Building a superpotential for a Coulomb potential with an exponential core, one function at a time

In the continuum in three dimensions, H = −½∇² + V(r) in atomic units, with V(r) = −1/r + 0.5e^(−2r). Bound the lowest level E with ℓ = 0 and with ℓ = 1 by factorizing H. Errors are relative to the binding energy.

Bounds are rounded outwards (lower ones down, upper ones up). Errors come from the printed numbers, unless stated otherwise.

For ℓ = 0 and any φ(r), let A = d/dr − 1/r + φ. On reduced radial functions H = ½A†A + L, where L = V + ½(φ′ + 2φ/r − φ²), so E ≥ inf L (Barta), as A†A ≥ 0. If the solution of Au = 0 has a finite norm and energy, it gives the upper bound ⟨L⟩. Maximizing inf L is a convex problem. Of 27 candidate terms, each step adds the one that does best and can be rounded and proved in interval arithmetic, with near ties going to the shorter formula. A few of the others, picked by rank, are compared with it, using unrounded and uncertified optima. The tables give each step's bounds, L at a few radii, and the time to round and prove the lower bound. Errors are measured from the middle of the node count's interval.

1. Alone, a constant leaves an error of 13%. Using 1/(5 + r) instead would make it 1.2 times as large, and using e^(−0.2r) instead would make it 1.5 times as large. With φ = 1, L = 0.5e^(−2r) − 0.5 ≥ −0.5, tightest at r = ∞. Here u = r exp(−r).
2. Adding r/√(0.25 + r²) removes 87% of the error. That gain would be 94% as large with 1/r, 88% with 1/(0.5 + r) and under 1% with r e^(−r). With φ = 1 − 0.12r/√(0.25 + r²), L = −0.5 − 0.18/√(0.25 + r²) + 0.12r/√(0.25 + r²) − 0.0072r²/(0.25 + r²) + 0.06r²/(0.25 + r²)^(3/2) + 0.5e^(−2r) ≥ −0.4492, tightest at r ≈ 1.2. Here u = r exp(0.12√(0.25 + r²) − r).
3. Adding r/(1 + r²) removes 83% of the error. That gain would be 92% as large with r e^(−r), 77% with e^(−0.5r) and 3.4% with 1/√r. With φ = 1 − 0.059r/√(0.25 + r²) − 0.0947r/(1 + r²), L = −0.5 − 0.0885/√(0.25 + r²) + 0.059r/√(0.25 + r²) − 0.0017405r²/(0.25 + r²) − 0.14205/(1 + r²) + 0.0947r/(1 + r²) + 0.0295r²/(0.25 + r²)^(3/2) − 0.0055873r²/((1 + r²)√(0.25 + r²)) + 0.090215955r²/(1 + r²)² + 0.5e^(−2r) ≥ −0.4432, tightest at r ≈ 0.63 and 1.7.
4. Adding 1/√r removes 51% of the error. That gain would be 74% as large with 1/r. With φ = 0.95 − 0.0102r/√(0.25 + r²) − 0.112r/(1 + r²) + 0.0138/√r, φ′ = −0.0204/(1 + 4r²)^(3/2) + 0.112(1 + r)(r − 1)/(1 + r²)² − 0.0069/r^(3/2) and L ≥ −0.44256, tightest at r ≈ 0.61, 1.9 and 48.
5. Adding r e^(−r) removes 48% of the error. That gain would be 31% as large with r e^(−0.25r²). With φ = 0.97 − 0.031r/√(0.25 + r²) − 0.0783r/(1 + r²) + 0.0073/√r − 0.0321r e^(−r), φ′ = −0.062/(1 + 4r²)^(3/2) + 0.0783(1 + r)(r − 1)/(1 + r²)² − 0.00365/r^(3/2) + 0.0321(r − 1)e^(−r) and L ≥ −0.44226, tightest at r ≈ 0.65, 1.6 and 6.7.

A validated node count gives −0.441933112 < E < −0.441933111.
step | lower | error | upper | error | L(0.2) | L(0.73) | L(1.5) | L(2.6) | L(5) | time
1 | −0.5 | 13% | −0.4374 | 1.0% | −0.165 | −0.384 | −0.475 | −0.497 | −0.500 | 4 ms
2 | −0.4492 | 1.6% | −0.44173 | 0.046% | −0.4401 | −0.4471 | −0.4474 | −0.4325 | −0.4117 | 30 ms
3 | −0.4432 | 0.29% | −0.4419309 | 0.00050% | −0.4154 | −0.4430 | −0.4431 | −0.4419 | −0.4398 | 50 ms
4 | −0.44256 | 0.14% | −0.44193270 | 0.000093% | −0.44014 | −0.44231 | −0.44232 | −0.44198 | −0.44075 | 0.1 s
5 | −0.44226 | 0.074% | −0.441933014 | 0.000022% | −0.43837 | −0.44221 | −0.44225 | −0.44177 | −0.44209 | 0.2 s

Refitting without one term multiplies the final unrounded error by 28 (a constant), 1.3 (r/√(0.25 + r²)), 4.6 (r/(1 + r²)), 2.6 (1/√r) and 2.0 (r e^(−r)). At step 5 the dual optimum (uncertified), the lowest-energy distribution that these terms can't rule out, puts probabilities 0.010, 0.271, 0.617 and 0.102 at r ≈ 0.111, 0.672, 1.55 and 6.55. Its ⟨r⟩ ≈ 1.81 and ⟨V⟩ ≈ −0.854 compare with the true 1.65 and −0.853.

For ℓ = 1, L = V + ½(φ′ + 4φ/r − φ²).

1. Alone, a constant leaves an error of 1.6%. Using 1/(20 + r) instead would make it 6.3 times as large, and using e^(−0.05r) instead would make it 7.3 times as large. With φ = 0.5, L = 0.5e^(−2r) − 0.125 ≥ −0.125, tightest at r = ∞. Here u = r² exp(−0.5r).
2. Adding 1/r removes 5.2% of the error. That gain would be 98% as large with 1/√r. With φ = 0.497 + 0.00002/r, L = 0.0000299998/r² − 0.00600994/r − 0.1235045 + 0.5e^(−2r) ≥ −0.1249, tightest at r ≈ 3.9. Here u = r^(1.99998) exp(−0.497r).
3. Adding r/√(4 + r²) removes 93% of the error. That gain would be 78% as large with r e^(−r). With φ = 0.34 + 0.05/r + 0.15136r/√(4 + r²), L = 0.07375/r² − 0.337/r − 0.0578 + 0.370832/√(4 + r²) − 0.0514624r/√(4 + r²) − 0.0114549248r²/(4 + r²) − 0.07568r²/(4 + r²)^(3/2) + 0.5e^(−2r) ≥ −0.12319, tightest at r ≈ 2.4 and 6.5.

A validated node count gives −0.123060148 < E < −0.123060147.
step | lower | error | upper | error | L(1) | L(2.9) | L(4.8) | L(7.4) | L(10) | time
1 | −0.125 | 1.6% | −0.12294 | 0.098% | −0.0573 | −0.1235 | −0.1250 | −0.1250 | −0.1250 | 5 ms
2 | −0.1249 | 1.5% | −0.122978 | 0.067% | −0.0618 | −0.1241 | −0.1247 | −0.1243 | −0.1241 | 30 ms
3 | −0.12319 | 0.11% | −0.12305954 | 0.00049% | −0.11962 | −0.12314 | −0.12312 | −0.12317 | −0.12301 | 60 ms

At step 3 the dual optimum (uncertified), the lowest-energy distribution that these terms can't rule out, puts probabilities 0.35 and 0.65 at r ≈ 2.32 and 7.02. Its ⟨r⟩ ≈ 5.38 and ⟨V⟩ ≈ −0.242 compare with the true 5.11 and −0.242.

These factorizations alone put the excitation energy between 0.31874 and 0.31921.